Casimir inequalities for a spin-(½, 5/2, ½, ½) Heisenberg strip with four sites, three hexagons and three octagons per cell

Each cell n ∈ ℤ has spins aₙ, bₙ, cₙ and dₙ of lengths ½, 5/2, ½ and ½ (ħ = 1), and

H = Σₙ [aₙ·bₙ + bₙ·cₙ + bₙ·dₙ + aₙ·aₙ₊₁ + cₙ·cₙ₊₁ + dₙ·dₙ₊₁].

Bound the ground-state energy per cell, e, in exact rationals by adding angular momenta.

Bounds and percentage ranges are rounded outwards (lower ends down, upper ends up), but a fraction's decimal after ≈ is rounded to the nearest. The gap and percentages come from the printed bounds.

Averaged over n, let x = ⟨aₙ·bₙ + bₙ·cₙ + bₙ·dₙ⟩/3 and y = ⟨aₙ·aₙ₊₁ + cₙ·cₙ₊₁ + dₙ·dₙ₊₁⟩/3, so that e = 3x + 3y. A block here is two groups of spins, with one coupling inside each and one between them. The pairs in a group of total length A add up to [A(A + 1) − Σs(s + 1)]/2, and groups of lengths A ≥ B have a scalar product in [−B(A + 1), AB]. A block's lowest level, averaged over its images under the lattice's symmetries, is a linear inequality on the means, and a linear program combines these.

Single bonds give x ≥ −7/4 and y ≥ −3/4, so e ≥ −21/4 − 9/4 = −15/2 = −7.5.

Blocks of three spins:
- a₁·(b₁ + a₂) ≥ −½×(3 + 1), so x + y ≥ −2 (the last optimum had −5/2).
Then e = 3(x + y) ≥ −6. An optimal point is x = −7/4, y = −1/4. Such blocks of four, five or six gain nothing in x and y alone.

All two-group blocks of up to six among nine consecutive spins (ordered a₁, b₁, c₁, d₁, a₂, …), with 10 unknowns, stay at −6.

From above, take products of blocks in which two groups at full length are coupled to their least total spin. The projection theorem gives the moments, and a bond between blocks has their product. Periods of 1 and 2 cells were searched.
- Single spins, repeated every two cells: point a₁, c₁, d₁, b₂ up and b₁, a₂, c₂, d₂ down. Then x = −5/4 and y = −1/4, so e ≤ −9/2 = −4.5.
- Pairs, repeated every two cells: couple b₁ with a₁ to total spin 2, pointing up, so that ⟨a₁·b₁⟩ = −7/4, ⟨bᶻ₁⟩ = 7/3 and ⟨aᶻ₁⟩ = −1/3; likewise b₂ with a₂, pointing down; point c₂, d₂ up and c₁, d₁ down. Then x = (−2×7/4 − 4×7/6)/6 = −49/36 and y = (−2×1/9 − 4×1/4)/6 = −11/54, so e ≤ −169/36 ≈ −4.6944.
- Up to five spins, repeated every two cells: couple b₁ with a₁ + c₁ + d₁ (spin 3/2) to total spin 1, pointing up, so that, for example, ⟨a₁·b₁⟩ = −7/4, ⟨bᶻ₁⟩ = 7/4 and ⟨aᶻ₁⟩ = −1/4; likewise b₂ with a₂ + c₂ + d₂, pointing down. Then x = −7/4 and y = −1/16, so e ≤ −87/16 = −5.4375.

Numerically, weighted clusters of 10 spins certify e ≥ −5.833 (0.1 s for the best cluster tried), and a matrix-product state of bond dimension 32 certifies e ≤ −5.707 (2 s). The gap between the rational bounds −6 and −87/16 is 0.563, about 9.9% of |e| ≈ 5.707. By the numerical bounds, the rational lower bound's own error is 29 to 53% of that gap.

The matrix-product state has x = −1.689 and y = −0.214 (uncertified).

With coupling J on the y bonds, e = 3x + 3Jy. Other blocks then matter too:
- a₂·(a₁ + b₂ + a₃) ≥ −½×(7/2 + 1), so x + 2y ≥ −9/4.
- a₂·(a₁ + a₃) ≥ −½×(1 + 1), so y ≥ −1/2.

J | optimal x, y | e ≥
0 to 2 | −7/4, −1/4 | −21/4 − (3/4)J
2 to 4 | −5/4, −1/2 | −15/4 − (3/2)J